Raising a lower bound a few operators at a time: 8 electrons in 6 orbitals of oxamide with its O6–C4–N5–H9 dihedral at 180°

Oxamide (C₂H₄N₂O₂, SMILES NC(=O)C(N)=O, with its heavy atoms numbered from the left), turned about its C4–N5 bond so that the dihedral O6–C4–N5–H9 is 180° (from 0°). Bond lengths in Å: C4–N5 1.34; C4–O6 1.22. We keep 8 electrons in 6 localized RHF/6-31G orbitals, and freeze the other 38. Filled in the mean field: 1 = σ(C4–O6), 2 = π(C4–O6), 3 = p(O3), 4 = p(N5). Empty: 5 = π*(N5–C4–O6), 6 = σ*(C4–O6).

Let a_p and b_p remove an up and a down electron from orbital p, and E_pq = a_p†a_q + b_p†b_q. Then H = Σ h_pq E_pq + ½ Σ (pq|rs) (E_pq E_rs − δ_qr E_ps) is defined by these rounded integrals, with h_pq = h_qp and (pq|rs) = (qp|rs) = (rs|pq). Any others are set to zero. That can drop small repulsion integrals, apart from their mean field, which we add to h. With that and the rounding, this H is only a model of the active space. Energies are in millihartree.
h11 = −4298, h22 = −3198, h33 = −2348, h44 = −2608, h55 = −2768, h66 = −2673, h13 = 15, h16 = 151, h24 = −87, h25 = −68, h36 = −31, h45 = 182
(11|11) = 892, (11|22) = 632, (11|33) = 182, (11|44) = 300, (11|55) = 547, (11|66) = 768, (22|22) = 603, (22|33) = 169, (22|44) = 270, (22|55) = 486, (22|66) = 584, (33|33) = 734, (33|44) = 201, (33|55) = 204, (33|66) = 190, (44|44) = 588, (44|55) = 381, (44|66) = 313, (55|55) = 530, (55|66) = 543, (66|66) = 718
(12|12) = 73, (14|14) = 2, (15|15) = 25, (16|16) = 179, (24|24) = 12, (25|25) = 135, (26|26) = 32, (36|36) = 2, (45|45) = 73, (46|46) = 4, (56|56) = 41
(11|13) = −11, (11|16) = −88, (11|25) = 59, (11|36) = 15, (11|45) = −85, (22|13) = −7, (22|16) = −94, (22|24) = −15, (22|25) = 108, (22|36) = 12, (22|45) = −73, (33|13) = 4, (33|16) = 19, (33|24) = 9, (33|25) = −27, (33|36) = −22, (33|45) = −4, (44|16) = 38, (44|24) = 2, (44|25) = −57, (44|36) = 2, (44|45) = 99, (55|13) = −2, (55|16) = 20, (55|24) = 17, (55|25) = −25, (55|36) = 9, (55|45) = −52, (66|13) = −8, (66|16) = −58, (66|24) = 5, (66|25) = 39, (66|36) = 13, (66|45) = −80
(12|14) = 2, (12|15) = 2, (12|26) = −12, (12|35) = −3, (12|46) = 13, (12|56) = −46, (13|16) = 6, (13|25) = −4, (14|15) = −7, (14|26) = 7, (14|46) = 2, (14|56) = −5, (15|23) = −2, (15|26) = −26, (15|35) = 2, (15|46) = −4, (15|56) = 10, (16|24) = 32, (16|25) = −119, (16|36) = −5, (16|45) = −2, (23|26) = 2, (24|25) = −36, (24|45) = −12, (25|36) = 3, (25|45) = −2, (26|46) = 2, (26|56) = −2, (35|56) = 3, (36|45) = −2, (46|56) = −12

E₀ is the lowest energy of this finite-basis H for 8 electrons with total spin 0. ⟨H⟩ is linear in the moments γ_pq = ⟨E_pq⟩ and Γ(pq|rs) = ⟨E_pq E_rs⟩ − δ_qr γ_ps, the spin-free one- and two-electron reduced density matrices (RDMs). As H is real, we can take the state to be real, with γ_pq = γ_qp and Γ(pq|rs) = Γ(rs|pq) = Γ(qp|sr). Minimizing ⟨H⟩ over all values of the moments that meet a chosen set of necessary conditions is a semidefinite program, and gives a lower bound (the variational 2-RDM method, or bootstrap).

Our operators are the excitations E_pq, the triplet excitations M_pq = √6 b_p†a_q, the singlet pairs S_pq = b_q a_p + b_p a_q, the triplet pairs T_pq = √6 a_q a_p, the hole pairs S† and T†, and c_p = √2 a_p and c†. The square roots only clear fractions. Averaging a state over all directions of its spin leaves γ and Γ unchanged, so we always do so, for trial states too. Then γ and Γ determine the averages of our operators' products. Normal ordering gives
⟨E_pq†E_rs⟩ = δ_pr γ_qs + Γ(qp|rs)
⟨M_pq†M_rs⟩ = 3δ_pr γ_qs − Γ(qp|rs) − 2Γ(qs|rp)
⟨S_pq†S_rs⟩ = Γ(pr|qs) + Γ(ps|qr)

The N-representability conditions that we impose are:
- Sum rules, two for the number of electrons and one for the total spin: Σ γ_pp = 8, Σ_r Γ(pq|rr) = 7γ_pq and Σ_r Γ(pr|rq) = −2γ_pq.
- Box bounds: 0 ≤ γ_pp ≤ 2, 0 ≤ Γ(pp|qq) ≤ 4, and any other γ is within ±1 and Γ within ±2.
- ⟨A†A⟩ ≥ 0 for each single operator A above.
- The square O†O has ⟨O†O⟩ ≥ 0 for every real combination O of the operators in a chosen basis, so that their moment matrix ⟨A†B⟩ is positive semidefinite. It has a block for each type of operator, and the constant 1 counts as type E. Complete blocks give the P (S, T), Q (S†, T†) and G (E, M) conditions.

This H is small enough to diagonalize, so we do that first. To make a trial state, we take the main kets of the exact lowest state, and optimize and round their amplitudes. This trial state, which we don't normalize, gives an upper bound. In its kets, pq creates the singlet pair a_p†b_q† + a_q†b_p†, and pp creates a_p†b_p†.
ψ = 500|11 22 33 44⟩ − 65|11 33 44 55⟩ − 29|11 22 33 55⟩ − 27|22 33 44 66⟩ − 20|11 25 33 44⟩ + 16|16 25 33 44⟩ − 9|12 33 44 56⟩ − 8|11 33 44 66⟩ − 7|11 24 33 55⟩ + 5|16 33 44 55⟩ + 5|33 44 55 66⟩ − 4|22 33 44 55⟩ + 2|16 24 33 55⟩
Its energy is U ≈ −15296.359, and its correlation energy, counted from its first ket, is 51. The orbitals hold 1.99, 1.96, 2.00, 1.99, 0.05 and 0.01 electrons. By the gap we mean U minus the lower bound, and by a gain or loss a rise or fall of the lower bound. We also solve with complete blocks beforehand, and use that bound and E₀ to judge our progress and decide when to stop.

We start from 30 operators, and add 30 by a quick search that, after each solve, takes the candidate with the highest estimated gain per operator. That gives this basis:
Complete blocks: T, T†
Block E: E34, E35
Block M: M14, M15, M22, M24, M25, M26, M42, M44, M45
Block S: S13, S33, S36
Block S†: all but S24†, S25†, S33†, S34† and S44†
The bound is then −15788.

At each step we look for single operators or small groups that would rule out the current minimizer, and shortlist them, mainly by cheap estimates that use ψ. We try each candidate by solving again, and keep the one that raises the bound most per operator. Those that we show or work through are picked afterwards: the winner, and a sample that favours large gains and violations. Choices are made before rounding, and ties or very near ties are broken arbitrarily. Gains, losses and computed bounds follow from the rounded gaps, so a very small gain or loss shows as zero. Moments, matrix entries, weights and other diagnostics are each rounded from unrounded values, so they can disagree in the last digits, or show as zero when small. Numbers are computed in floating point unless they are called proved. Proved bounds are rounded outwards, and the windows between them come from the printed numbers, as do percentages. By the minimizer we mean the optimal moments, taken near their analytic centre if they aren't unique.

In tables, O combines the new operators, and perhaps some already in the basis, so that its square has a negative average at the minimizer.

Steps 1 to 8, showing only what we keep:
step | gap | add | O | ⟨O†O⟩ | in ψ | gain
1 | 492 | S44† | S16† + S44† | −8.0 | 0.03 | 170
2 | 322 | S25† | S13† − S25† | −8.0 | 0.02 | 86
3 | 235.5 | S24† | S11† + S24† | −7.9 | 0.01 | 26.8
4 | 208.7 | M56, M65 | M56 − M65 | −11 | 0.2 | 74.3
5 | 134.4 | S33† | S33† + 0.6 S66† | −3.4 | 1.4 | 25.6
6 | 108.8 | S34† | S34† − 0.8 S56† | −5.2 | 1.2 | 10.8
7 | 98.0 | E16, E52 | E16 − 0.3 E52 | −0.18 | 0.10 | 43.3
8 | 54.7 | E61 | E16 − 0.2 E52 + 0.2 E61 | −0.046 | 0.073 | 16.9

The dual solution is a certificate: it writes ⟨H⟩ as the bound plus nonnegative terms, such as weighted squares. A term's slack is its value in ψ, so the slacks add up to the gap and show where the bound, or ψ, falls short. In a tight certificate, an operator's square can therefore have a large weight only if the operator nearly annihilates ψ. A certificate's split into squares isn't unique, so squares that we quote in different places can come from different splits. If a square averages to −v at the minimizer, forcing it up to zero should raise the bound by about kv²/2, where k is its stiffness. A new operator often gains more than that, since it allows other squares too. One extra solve gives the stiffness of every square: 1/k = gᵀ(∇²Φ)⁻¹g, where g is the gradient of that average with respect to the independent moments, and Φ = −μ Σ log det is the interior-point solver's barrier, summed over the blocks and scalar inequalities, at the central path's point with μ = gap/200.

Step 9. The gap is 37.8. We try 30 candidates, and show 7.
The off-diagonal moments that lower the minimizer's energy most, relative to ψ, are Γ(16|25) = 0.28 (0.16 in ψ; coefficient −238 in ⟨H⟩, counting every term with this moment), Γ(16|52) = 0.05 (−0.03 in ψ; coefficient −238 in ⟨H⟩), Γ(25|25) = −0.38 (−0.25 in ψ; coefficient 135 in ⟨H⟩) and Γ(45|66) = 0.09 (0.00 in ψ; coefficient −160 in ⟨H⟩).
add | lowest eigenvector of the enlarged matrix | eigenvalue −v | eigenvector's square in ψ | k | kv²/2 | gain
E25 | 0.7 E25 − 0.7 E16 + 0.2 E52 − 0.1 E61 | −0.13 | 0.026 | 1600 | 14 | 15.5
E45 | 0.8 E16 + 0.6 E45 − 0.1 E52 + 0.1 E61 | −0.018 | 0.018 | 1700 | 0.3 | 0.9
E46, E56, E65 | 0.7 E46 − 0.6 E56 − 0.4 E65 − 0.09 E35 + … | −0.11 | 0.015 | 440 | 2.7 | 4.0
M12 | 0.7 M15 − 0.5 M12 − 0.5 M65 + 0.1 M14 + … | −0.015 | 0.050 | 3600 | 0.4 | 0.8
M46 | 0.8 M46 + 0.6 M56 + 0.3 M65 − 0.2 M15 + … | −0.28 | 0.013 | 76 | 3.0 | 4.4
M55 | 0.7 M55 − 0.7 M45 + 0.2 M25 + … | −0.28 | 0.018 | 130 | 5.1 | 5.5
S46, S56 | 0.7 S56 − 0.7 S46 | −0.16 | 0.012 | 320 | 4.1 | 3.5
We keep E25, which moves an electron from π*(N5–C4–O6) to π(C4–O6). Since E25 puts an electron into the nearly full π(C4–O6), it nearly annihilates ψ, and its square averages to only 0.053 there. The new certificate has E25 in the square of E16 − 0.35 E25 − 0.16 E52 + 0.12 E61, with weight 457, and its cross terms with E25 supply 49 of the coefficient 135 of Γ(25|25) in ⟨H⟩.

Step 10. The gap is 22.29. We try 30 candidates, and show 10.
Slack in each block or other part of the certificate, leaving out any that rounds to zero: single operators 0.9, E 3.2, M 3.7, S† 11.0, T† 3.5.
Terms with most slack, taking at most one from each block: the square of S46† − 0.95 S15† + 0.74 S12† − 0.22 S56† + … with weight 66 has 5; the square of E16 − 0.35 E25 − 0.16 E52 + 0.12 E61 with weight 457 has 3.2.
Off the diagonal, the energy is lowered most by Γ(16|22) = 0.10 (−0.01 in ψ; coefficient −188 in ⟨H⟩), Γ(45|66) = 0.08 (0.00 in ψ; coefficient −160 in ⟨H⟩) and Γ(16|16) = −0.17 (−0.11 in ψ; coefficient 179 in ⟨H⟩).
The minimizer has Γ(46|65) = 0.08 (0.00 in ψ; coefficient −24 in ⟨H⟩), Γ(45|66) = 0.08 (0.00 in ψ; coefficient −160 in ⟨H⟩), Γ(44|66) = 0.05, Γ(46|64) = −0.02, Γ(55|66) = 0.02 and Γ(56|65) = −0.02. For O = S56 − 0.9 S46,
⟨O†O⟩ = [Γ(55|66) + Γ(56|65)] + 0.81[Γ(44|66) + Γ(46|64)] − 1.8[Γ(45|66) + Γ(46|65)] = 0.00 + 0.02 − 0.29 = −0.27, against 0.021 in ψ.
Adding S46 and S56 would give the enlarged matrix the lowest eigenvalue −0.15, whose eigenvector's square has stiffness 330, which suggests a gain of 3.7. They gain 3.24, though neither helps alone.
Other candidates:
add | eigenvector | −v | in ψ | k | kv²/2 | gain
E22 | 0.7 E25 − 0.6 E16 + 0.2 E52 + 0.07 E22 + … | −0.016 | 0.014 | 8700 | 1.1 | 1.77
E33 | 0.7 E25 − 0.6 E16 + 0.2 E52 + 0.06 E33 + … | −0.011 | 0.012 | 11000 | 0.67 | 1.12
E44 | 0.8 E25 − 0.6 E16 + 0.2 E52 + 0.06 E44 + … | −0.010 | 0.012 | 11000 | 0.55 | 1.02
E45, E55 | 0.6 E45 + 0.5 E16 + 0.5 E55 − 0.3 E25 + … | −0.055 | 0.026 | 1700 | 2.6 | 7.46
E46, E56 | 0.7 E56 − 0.7 E46 + 0.2 E35 + … | −0.079 | 0.0069 | 790 | 2.5 | 3.67
E55 | 0.8 E16 − 0.5 E25 + 0.3 E55 − 0.1 E52 + … | −0.025 | 0.013 | 6700 | 2.1 | 6.13
M41 | 0.6 M56 − 0.5 M26 + 0.4 M15 − 0.4 M41 + … | −0.0083 | 0.038 | 4100 | 0.14 | 0.28
M46 | 0.8 M46 + 0.5 M56 + 0.3 M65 − 0.2 M15 + … | −0.26 | 0.015 | 64 | 2.2 | 4.00
M55 | 0.7 M55 − 0.6 M45 + 0.2 M25 + … | −0.25 | 0.018 | 140 | 4.4 | 5.60
We keep E55, which counts the electrons in π*(N5–C4–O6). The new certificate has E55 in the square of E16 − 0.35 E25 + 0.14 E55 − 0.13 E52 + …, with weight 529.

Step 11. The gap is 16.16. We try 30 candidates, and show 6.
Terms with most slack: the square of S46† − 0.44 S15† + 0.43 S12† + 0.17 S14† + … with weight 89 has 3.6; the square of E16 − 0.35 E25 + 0.14 E55 − 0.13 E52 + … with weight 529 has 1.7; the square of T15† − 0.46 T26† − 0.19 T23† − 0.11 T34† + … with weight 126 has 1.3.
The minimizer has Γ(46|65) = 0.09 (0.00 in ψ; coefficient −24 in ⟨H⟩), Γ(45|66) = 0.08 (0.00 in ψ; coefficient −160 in ⟨H⟩), γ55 = 0.07, γ66 = 0.02, Γ(44|55) = 0.11, Γ(45|54) = −0.05 and Γ(66|66) = 0.02. For O = M66 + 0.9 M45,
⟨O†O⟩ = [3γ66 − 3Γ(66|66)] + 0.81[3γ55 − 2Γ(44|55) − Γ(45|54)] − 1.8[Γ(45|66) + 2Γ(46|65)] = 0.00 + 0.03 − 0.47 = −0.44, against 0.039 in ψ.
Adding M66 would give eigenvalue −0.24 and stiffness 120, so we expect 3.5. It gains 3.85.
Other candidates:
add | eigenvector | −v | in ψ | k | kv²/2 | gain
1 | 0.8 E25 − 0.5 E16 − 0.2 E55 + 0.2 + … | −0.022 | 0.011 | 6800 | 1.6 | 2.50
E33 | 0.8 E25 − 0.5 E16 − 0.2 E55 + 0.08 E33 + … | −0.022 | 0.012 | 6300 | 1.5 | 2.49
M55 | 0.7 M55 − 0.7 M45 + 0.2 M25 + 0.04 M44 + … | −0.25 | 0.018 | 130 | 4.1 | 4.49
S45, S55, S66 | 0.7 S45 − 0.6 S66 + 0.3 S55 + 0.05 S36 + … | −0.16 | 0.032 | 85 | 1.1 | 1.67
S45, S66 | 0.7 S66 − 0.7 S45 + 0.05 S36 + … | −0.14 | 0.028 | 77 | 0.75 | 0.65
We keep M55, which flips the spin in π*(N5–C4–O6).

Step 12. The gap is 11.67. We try 29 candidates, and show 6.
Slack by part: single operators 0.3, E 1.6, M 2.0, S† 5.4, T† 2.4.
Terms with most slack: the square of S25† − 0.67 S22† + 0.65 S45† − 0.58 S11† + … with weight 63 has 2.9; the square of E16 − 0.31 E25 + 0.13 E55 − 0.13 E52 + … with weight 560 has 1.6.
The minimizer has Γ(46|56) = 0.055 (0.00 in ψ; coefficient −24 in ⟨H⟩), γ55 = 0.06, γ66 = 0.020, Γ(44|66) = 0.037, Γ(46|64) = −0.02, Γ(55|66) = 0.02 and Γ(56|65) = 0.00. For O = M46 + 0.7 M65,
⟨O†O⟩ = [3γ66 − 2Γ(44|66) − Γ(46|64)] + 0.49[3γ55 − 2Γ(55|66) − Γ(56|65)] − 4.2Γ(46|56) = 0.006 + 0.069 − 0.231 = −0.156, against 0.067 in ψ.
Adding M46 would give eigenvalue −0.11 and stiffness 42, so we expect 0.25. It gains 0.42.
Other candidates:
add | eigenvector | −v | in ψ | k | kv²/2 | gain
E22 | 0.8 E25 − 0.6 E16 + 0.2 E52 + 0.08 E22 + … | −0.021 | 0.011 | 5600 | 1.2 | 2.29
E36 | 0.7 E36 + 0.5 E25 − 0.4 E16 + 0.1 E52 + … | −0.010 | 0.0043 | 2100 | 0.11 | 0.22
M32 | 0.8 M32 − 0.5 M56 + 0.2 M26 + 0.2 M65 + … | −0.0049 | 0.014 | 970 | 0.01 | 0.04
M35 | 0.7 M35 − 0.7 M56 + 0.2 M65 − 0.05 M26 + … | −0.066 | 0.019 | 25 | 0.05 | 0.07
S45, S66 | 0.8 S66 − 0.6 S45 + 0.05 S36 + … | −0.078 | 0.026 | 81 | 0.25 | 0.30
We keep E22, which counts the electrons in π(C4–O6). The new certificate has E22 in the square of E16 − 0.99 E25 − 0.21 E52 − 0.04 E22 + …, with weight 159.

Step 13. The gap is 9.38. We try 29 candidates, and show 13.
(a) The minimizer has Γ(35|65) = −0.022 (0.000 in ψ; coefficient 6 in ⟨H⟩), Γ(35|53) = −0.066 (−0.051 in ψ; coefficient 0 in ⟨H⟩), γ55 = 0.066, γ66 = 0.018 and Γ(56|65) = 0.001. For O = E35 + 0.7 E56,
⟨O†O⟩ = [γ55 + Γ(35|53)] + 0.49[γ66 + Γ(56|65)] + 1.4Γ(35|65) = 0.000 + 0.009 − 0.031 = −0.022, against 0.0074 in ψ.
Adding E56 would give eigenvalue −0.014 and stiffness 250, so we expect 0.02. It gains 0.05.
(b) The minimizer has Γ(33|55) = 0.131 (0.103 in ψ) and Γ(55|66) = 0.021. For O = M35 − 0.9 M56,
⟨O†O⟩ = [3γ55 − 2Γ(33|55) − Γ(35|53)] + 0.81[3γ66 − 2Γ(55|66) − Γ(56|65)] + 5.4Γ(35|65) = 0.002 + 0.009 − 0.119 = −0.108, against 0.020 in ψ.
Adding M35 would give eigenvalue −0.066 and stiffness 26, so we expect 0.06. It gains 0.06.
(c) The minimizer has Γ(46|56) = 0.057 (0.00 in ψ; coefficient −24 in ⟨H⟩), Γ(44|66) = 0.032 and Γ(46|64) = −0.01. For O = M46 + 0.7 M65,
⟨O†O⟩ = [3γ66 − 2Γ(44|66) − Γ(46|64)] + 0.49[3γ55 − 2Γ(55|66) − Γ(56|65)] − 4.2Γ(46|56) = 0.000 + 0.076 − 0.239 = −0.163, against 0.067 in ψ.
Adding M46 would give eigenvalue −0.11 and stiffness 41, so we expect 0.25. It gains 0.46.
Gains from other candidates: E36 → 0.15; E42 → 0.14; E44 → 0.32; E46 and E65 → 0.33; M12 → 0.40; M21 → 0.40; M32 → 0.04; M54 → 0.13; S11, S45 and S66 → 0.64; S45 and S66 → 0.33.
We keep M46, which moves an electron from σ*(C4–O6) to p(N5) and flips its spin. Since M46 puts an electron into the nearly full p(N5), it nearly annihilates ψ, and its square averages to only 0.0001 there. The new certificate has M46 in the square of M46 + 0.2 M56 − 0.2 M15 + 0.14 M65 + …, with weight 20, and its cross terms with M46 supply −17 of the coefficient −24 of Γ(46|56) in ⟨H⟩.

Step 14. The gap is 8.92. We try 30 candidates, and show 10.
(a) The minimizer has Γ(56|56) = −0.015 (0.005 in ψ; coefficient 41 in ⟨H⟩) and Γ(55|66) = 0.019 (0.008 in ψ). For A = M56, B = M21 and C = M65,
⟨A†A⟩ = 3γ66 − 2Γ(55|66) − Γ(56|65) = 0.016
⟨A†B⟩ = −Γ(12|56) − 2Γ(16|52) = 0.036, ⟨B†B⟩ = 3γ11 − 2Γ(11|22) − Γ(12|21) = 0.13
⟨A†C⟩ = −3Γ(56|56) = 0.046, ⟨B†C⟩ = −Γ(12|65) − 2Γ(15|62) = −0.011, ⟨C†C⟩ = 3γ55 − 2Γ(55|66) − Γ(56|65) = 0.16
So O = A − 0.3B − 0.3C has ⟨O†O⟩ = −0.0091, against 0.035 in ψ.
Adding M21 would give eigenvalue −0.015 and stiffness 5000, so we expect 0.56. It gains 0.40.
(b) The minimizer has Γ(16|44) = −0.041 (−0.018 in ψ; coefficient 76 in ⟨H⟩) and Γ(16|52) = −0.034 (−0.029 in ψ; coefficient −238 in ⟨H⟩). For A = E16, B = E25, C = E44 and D = E22,
⟨A†A⟩ = γ66 + Γ(16|61) = 0.0253
⟨A†B⟩ = Γ(16|52) = −0.03448, ⟨B†B⟩ = γ55 + Γ(25|52) = 0.0578
⟨A†C⟩ = Γ(16|44) = −0.0406, ⟨B†C⟩ = Γ(25|44) = −0.1364, ⟨C†C⟩ = γ44 + Γ(44|44) = 3.974
⟨A†D⟩ = Γ(16|22) = −0.0128, ⟨B†D⟩ = γ25 + Γ(22|25) = −0.1495, ⟨C†D⟩ = Γ(22|44) = 3.871, ⟨D†D⟩ = γ22 + Γ(22|22) = 3.888
So O = A + 0.6B + 0.17C − 0.14D has ⟨O†O⟩ = −0.0014, against 0.0026 in ψ.
Adding E44 would give eigenvalue −0.0033 and stiffness 25000, so we expect 0.14. It gains 0.32.
Gains from other candidates: E42 → 0.11; M11 → 0.13; M12 → 0.40; M16 and M61 → 0.26; M35 → 0.07; M66 → 0.13; S11 and S66 → 0.09; S22, S55 and S66 → 0.63.
We keep M21, which moves an electron from σ(C4–O6) to π(C4–O6) and flips its spin.

Step 15. The gap is 8.52. We try 30 candidates, and show 4.
Slack by part: single operators 0.2, E 1.0, M 1.0, S† 4.0, T† 2.3.
Off the diagonal, the energy is lowered most by Γ(16|16) = −0.14 (−0.11 in ψ; coefficient 179 in ⟨H⟩), γ45 = −0.019 (−0.002 in ψ; coefficient 364 in ⟨H⟩), Γ(44|45) = −0.021 (−0.002 in ψ; coefficient 198 in ⟨H⟩) and Γ(25|25) = −0.274 (−0.252 in ψ; coefficient 135 in ⟨H⟩).
Gains from some candidates: E44 → 0.30; E54 → 0.19; M16 → 0.03; S22, S55 and S66 → 0.43.
A larger group can help where its members can't. So when progress is slow, we may also add many of a block's operators at once, and repeatedly drop those that the certificate needs least. Of the groups along the way that are small enough for one step (never over 14) and keep over 15% of the gain that the pruning starts with, we take the one that gains most per operator. Blocks that are hardly violated or lack fewer than four operators are left out. A dash means that the operators added gain too little to be worth pruning, or that pruning left no such group.
block | lowest eigenvalue if complete | missing operators | gain from all | group left by pruning | its gain | per operator
E | −0.025 | 29 | 4.45 | E15, E21, E26, E51, E56, E62 | 2.11 | 0.35
M | −0.066 | 22 | 2.01 | M12, M16, M41, M51, M61, M62 | 1.32 | 0.22
S | −0.070 | 18 | 1.49 | S11, S22, S55, S66 | 1.08 | 0.27
We keep E15, E21, E26, E51, E56 and E62.

Step 16. The gap is 6.41. We try 29 candidates, and show 10.
Terms with most slack: the square of M56 − 0.37 M21 − 0.29 M26 + 0.19 M15 + … with weight 48 has 1.0; the square of S15† + 0.21 S12† − 0.18 S14† + 0.09 S26† + … with weight 155 has 0.8.
The minimizer has Γ(14|46) = 0.020 (0.009 in ψ; coefficient 4 in ⟨H⟩) and Γ(14|26) = 0.006 (0.001 in ψ; coefficient 14 in ⟨H⟩). For A = E26, B = E41, C = E46 and D = E62,
⟨A†A⟩ = γ66 + Γ(26|62) = 0.0029
⟨A†B⟩ = Γ(14|26) = 0.0061, ⟨B†B⟩ = γ11 + Γ(14|41) = 0.009
⟨A†C⟩ = Γ(26|64) = −0.0004, ⟨B†C⟩ = γ16 + Γ(14|46) = 0.0049, ⟨C†C⟩ = γ66 + Γ(46|64) = 0.003
⟨A†D⟩ = Γ(26|26) = −0.067, ⟨B†D⟩ = Γ(14|62) = 0.00, ⟨C†D⟩ = Γ(26|46) = −0.01, ⟨D†D⟩ = γ22 + Γ(26|62) = 1.94
So O = A − 0.7B + 0.6C + 0.04D has ⟨O†O⟩ = −0.0075, against 0.0044 in ψ.
Adding E41 and E46 would give eigenvalue −0.0050 and stiffness 20000, so we expect 0.25. They gain 0.41, and separately they gain 0.06 and 0.02.
Other candidates:
add | eigenvector | −v | in ψ | k | kv²/2 | gain
E11 | 0.8 E25 + 0.6 E16 + 0.1 E11 − 0.1 E22 + … | −0.0010 | 0.0018 | 87000 | 0.04 | 0.09
E36 | 0.7 E36 + 0.6 E25 − 0.4 E16 + 0.1 E52 + … | −0.0058 | 0.0014 | 2700 | 0.05 | 0.09
E44 | 0.9 E16 − 0.2 E25 − 0.2 E22 + 0.2 E44 + … | −0.0019 | 0.0016 | 39000 | 0.07 | 0.23
E66 | 0.7 E16 + 0.5 E25 − 0.4 E66 + 0.1 E55 + … | −0.0059 | 0.0039 | 6900 | 0.12 | 0.37
M11 | 0.6 M44 − 0.5 M11 + 0.4 M55 − 0.2 M42 + … | −0.0023 | 0.0091 | 8900 | 0.02 | 0.05
M16 | 0.7 M55 − 0.6 M16 + 0.2 M45 + 0.2 M22 + … | −0.010 | 0.015 | 480 | 0.02 | 0.04
M16, M54, M61 | 0.8 M16 − 0.4 M45 − 0.4 M55 − 0.1 M25 + … | −0.029 | 0.0076 | 610 | 0.26 | 0.44
M16, M61 | 0.8 M16 − 0.5 M55 − 0.2 M45 + 0.1 M42 + … | −0.025 | 0.0082 | 520 | 0.16 | 0.34
M51 | 0.9 M26 + 0.2 M56 − 0.2 M15 + 0.05 M51 + … | −0.0078 | 0.0052 | 1100 | 0.03 | 0.05
We keep E66, which counts the electrons in σ*(C4–O6).

Step 17. The gap is 6.04. We try 29 candidates, and show 8.
add | eigenvector | −v | in ψ | k | kv²/2 | gain
E24 | 0.8 E16 − 0.6 E25 − 0.1 E52 + 0.09 E24 + … | −0.00037 | 0.0012 | 140000 | 0.01 | 0.04
E36 | 0.7 E36 + 0.5 E25 − 0.4 E16 + 0.1 E52 + … | −0.0072 | 0.0017 | 2100 | 0.05 | 0.11
E41 | 0.9 E26 − 0.5 E41 − 0.1 E15 + 0.08 E56 + … | −0.0032 | 0.0019 | 20000 | 0.10 | 0.16
E44 | 0.9 E16 − 0.2 E22 + 0.2 E44 − 0.2 E25 + … | −0.0025 | 0.0018 | 44000 | 0.14 | 0.40
M11 | 0.6 M44 + 0.5 M55 − 0.5 M11 − 0.3 M42 + … | −0.0022 | 0.010 | 9100 | 0.02 | 0.05
M12 | 0.8 M46 − 0.5 M12 + 0.2 M65 − 0.2 M21 + … | −0.0053 | 0.0051 | 4800 | 0.07 | 0.09
M16, M52, M61 | 0.8 M16 − 0.4 M25 − 0.3 M45 − 0.2 M55 + … | −0.015 | 0.0038 | 2500 | 0.28 | 0.48
M36 | 0.8 M36 + 0.5 M55 + 0.3 M22 + 0.1 M44 + … | −0.0064 | 0.0028 | 37 | <0.01 | 0.00
We keep E44, which counts the electrons in p(N5). The new certificate has E44 in the square of E16 − 0.42 E25 − 0.13 E52 + 0.05 E44 + …, with weight 556, and its cross terms with E44 supply −33 of the coefficient −114 of Γ(25|44) in ⟨H⟩.

Step 18. The gap is 5.64. We try 32 candidates, and show 10.
add | eigenvector | −v | in ψ | k | kv²/2 | gain
1 | 0.6 E16 + 0.2 E55 + 0.2 E44 − 0.7 + … | −0.00045 | 0.00059 | 340000 | 0.03 | 0.07
E12 | 0.8 E56 − 0.5 E21 + 0.3 E12 − 0.2 E15 + … | −0.0011 | 0.0023 | 64000 | 0.04 | 0.11
E24 | 0.9 E16 − 0.3 E25 + 0.2 E24 − 0.1 E22 + … | −0.0021 | 0.0019 | 35000 | 0.08 | 0.27
E36 | 0.7 E36 + 0.5 E25 − 0.4 E16 + 0.1 E52 + … | −0.0066 | 0.0018 | 2200 | 0.05 | 0.10
E42 | 0.8 E16 + 0.5 E42 − 0.09 E25 − 0.08 E52 + … | −0.0041 | 0.0018 | 25000 | 0.21 | 0.23
M12 | 0.8 M46 − 0.5 M12 + 0.2 M65 − 0.2 M21 + … | −0.0060 | 0.0056 | 4700 | 0.08 | 0.12
M16, M52, M61 | 0.8 M16 − 0.4 M25 − 0.3 M45 + 0.3 M42 + … | −0.016 | 0.0043 | 3300 | 0.42 | 0.68
M16, M54, M61 | 0.7 M16 − 0.6 M45 + 0.2 M42 − 0.1 M55 + … | −0.019 | 0.0058 | 1500 | 0.27 | 0.46
M16, M61 | 0.8 M16 + 0.4 M42 − 0.3 M45 − 0.3 M55 + … | −0.012 | 0.0057 | 4300 | 0.31 | 0.40
M31 | 0.7 M44 + 0.7 M31 − 0.2 M42 + 0.06 M55 + … | −0.00043 | 0.00042 | 34000 | <0.01 | 0.01
We keep E24, which moves an electron from p(N5) to π(C4–O6). The new certificate has E24 in the square of E16 − 0.77 E25 − 0.18 E52 + 0.07 E24 + …, with weight 320, and its cross terms with E24 supply 45 of the coefficient 64 of Γ(16|42) in ⟨H⟩.

Step 19. The gap is 5.37. We try 33 candidates, and show 9.
(a) The minimizer has Γ(14|26) = 0.007 (0.001 in ψ; coefficient 14 in ⟨H⟩). For A = E26 and B = E41,
⟨A†A⟩ = γ66 + Γ(26|62) = 0.0026
⟨A†B⟩ = Γ(14|26) = 0.0074, ⟨B†B⟩ = γ11 + Γ(14|41) = 0.008
So O = A − 0.7B has ⟨O†O⟩ = −0.0038, against 0.0038 in ψ.
Adding E41 would give eigenvalue −0.0043 and stiffness 34000, so we expect 0.31. It gains 0.25.
(b) The minimizer has Γ(15|46) = 0.06 (0.00 in ψ; coefficient −8 in ⟨H⟩) and Γ(46|64) = −0.0163 (−0.0140 in ψ; coefficient 4 in ⟨H⟩). For A = E46 and B = E51,
⟨A†A⟩ = γ66 + Γ(46|64) = 0.0002
⟨A†B⟩ = Γ(15|46) = 0.063, ⟨B†B⟩ = γ11 + Γ(15|51) = 1.93
So O = A − 0.03B has ⟨O†O⟩ = −0.0018, against 0.0018 in ψ.
Adding E46 would give eigenvalue −0.0043 and stiffness 11000, so we expect 0.10. It gains 0.15.
(c) The minimizer has Γ(16|16) = −0.140 (−0.107 in ψ; coefficient 179 in ⟨H⟩) and Γ(15|26) = −0.001 (−0.027 in ψ; coefficient −52 in ⟨H⟩). For A = M16, B = M25, C = M52 and D = M61,
⟨A†A⟩ = 3γ66 − 2Γ(11|66) − Γ(16|61) = 0.0285
⟨A†B⟩ = −2Γ(12|56) − Γ(16|52) = −0.0216, ⟨B†B⟩ = 3γ55 − 2Γ(22|55) − Γ(25|52) = 0.129
⟨A†C⟩ = −2Γ(15|26) − Γ(16|25) = −0.152, ⟨B†C⟩ = −3Γ(25|25) = 0.815, ⟨C†C⟩ = 3γ22 − 2Γ(22|55) − Γ(25|52) = 5.80
⟨A†D⟩ = −3Γ(16|16) = 0.421, ⟨B†D⟩ = −2Γ(15|26) − Γ(16|25) = −0.152, ⟨C†D⟩ = −2Γ(12|56) − Γ(16|52) = −0.02, ⟨D†D⟩ = 3γ11 − 2Γ(11|66) − Γ(16|61) = 5.93
So O = A − 0.5B + 0.1C − 0.1D has ⟨O†O⟩ = −0.011, against 0.011 in ψ.
Adding M16, M52 and M61 would give eigenvalue −0.017 and stiffness 3200, so we expect 0.46. They gain 0.77, and separately they gain 0.00, 0.00 and 0.00.
Gains from other candidates: E36 → 0.10; E41 and E46 → 0.44; E42 → 0.24; E65 → 0.04; M11 → 0.06; M35 → 0.03.
We keep M16, M52 and M61. To see why M16 and M61 go together, note that M16|22 33 44 66⟩ = −M61|11 22 33 44⟩. These kets have amplitudes −27 and 500 in ψ, so they cancel in M16 − 0.054 M61. Its square averages to 0.0021 in ψ, against 0.019 for M16 alone. The new certificate has M61 in the square of M16 + 0.22 M42 − 0.2 M25 − 0.07 M61 + …, with weight 77, and its cross terms with M61 supply 32 of the coefficient 179 of Γ(16|16) in ⟨H⟩.

Step 20. The gap is 4.60. We try 29 candidates, and show 7.
Slack by part: E 1.27, M 1.27, S† 1.34, T† 0.72.
add | eigenvector | −v | in ψ | k | kv²/2 | gain
E11 | 0.6 E66 + 0.6 E11 − 0.3 E55 − 0.3 E22 + … | −0.0033 | 0.0013 | 20000 | 0.11 | 0.23
E46 | 0.8 E46 + 0.5 E26 − 0.2 E15 − 0.2 E56 + … | −0.0045 | 0.0026 | 12000 | 0.12 | 0.17
M36 | 0.8 M36 + 0.5 M55 + 0.2 M22 + 0.1 M25 + … | −0.010 | 0.0039 | 51 | <0.01 | 0.02
M51 | 0.6 M26 − 0.5 M56 + 0.4 M46 + 0.03 M51 + … | −0.0011 | 0.012 | 5500 | <0.01 | 0.01
M51, M62 | 0.8 M26 − 0.6 M15 + 0.1 M46 − 0.09 M56 + … | −0.015 | 0.0033 | 1600 | 0.18 | 0.27
S11, S22, S55, S66 | 0.8 S66 + 0.5 S55 + 0.2 S36 + 0.1 S22 + … | −0.032 | 0.0073 | 620 | 0.32 | 1.03
S11, S22, S66 | 0.9 S66 + 0.3 S36 + 0.06 S11 + 0.03 S22 + … | −0.014 | 0.0041 | 230 | 0.02 | 0.34
We keep S11, S22, S55 and S66. Note that S66|22 33 44 66⟩ = S11|11 22 33 44⟩. These kets have amplitudes −27 and 500 in ψ, so they cancel in S66 + 0.054 S11. Its square averages to 0.0011 in ψ, against 0.013 for S66 alone. The new certificate has S11 in the square of S66 + 0.16 S55 + 0.06 S11 + 0.05 S22 + …, with weight 89.

With 32 operators added, the bound is −15299.93 and the gap is 3.57. We stop here to keep the program small.

To judge what completing one block would gain, we can add up kv²/2 over the negative eigenvectors that it would have at the last minimizer:
block | lowest eigenvalue | Σ kv²/2 | gain
E | −0.011 | 0.83 | 1.86
M | −0.022 | 0.50 | 0.81
S | −0.022 | 0.16 | 0.25
Completing every block, which gives all of P, Q and G, would leave a gap of 1.377. Adding the T1 and T2 conditions as well, ⟨O†O + OO†⟩ ≥ 0 for every cubic O, would leave 0.216.

The sum-of-squares certificate for the conditions that we chose, rounded to rational numbers and verified in exact arithmetic, proves E₀ ≥ −15299.94. These are some of its main squares:
weight | operator | slack
678 | E16 − 0.24 E25 − 0.11 E52 + 0.08 E61 + … | 0.32
257 | S44† + 0.22 S45† − 0.12 S24† + 0.07 S55† + … | 0.09
187 | E56 − 0.6 E21 − 0.16 E34 + 0.03 E15 + … | 0.31
165 | E25 + 0.13 E52 − 0.08 E61 − 0.08 E55 + … | 0.32
131 | S11† + 0.14 S22† − 0.12 S16† + 0.06 S66† + … | 0.11
36 | M25 − 0.94 M16 + 0.41 M55 + 0.26 M45 + … | 0.15
Note that E16|16 25 33 44⟩ = 2 E52|11 22 33 44⟩ and E16|12 33 44 56⟩ = −E52|11 22 33 44⟩. In ψ, |16 25 33 44⟩, |12 33 44 56⟩ and |11 22 33 44⟩ have amplitudes 16, −9 and 500, so they cancel in E16 − 0.082 E52. Its square averages to 0.0065 in ψ, against 0.019 for E16 alone.

With the trial state, we have proved −15299.94 ≤ E₀ ≤ −15296.35, a window of 3.59, or 7.0% of ψ's correlation energy. Our earlier diagonalization gave E₀ ≈ −15296.56, so the lower bound is off by 3.38 and the upper by 0.21.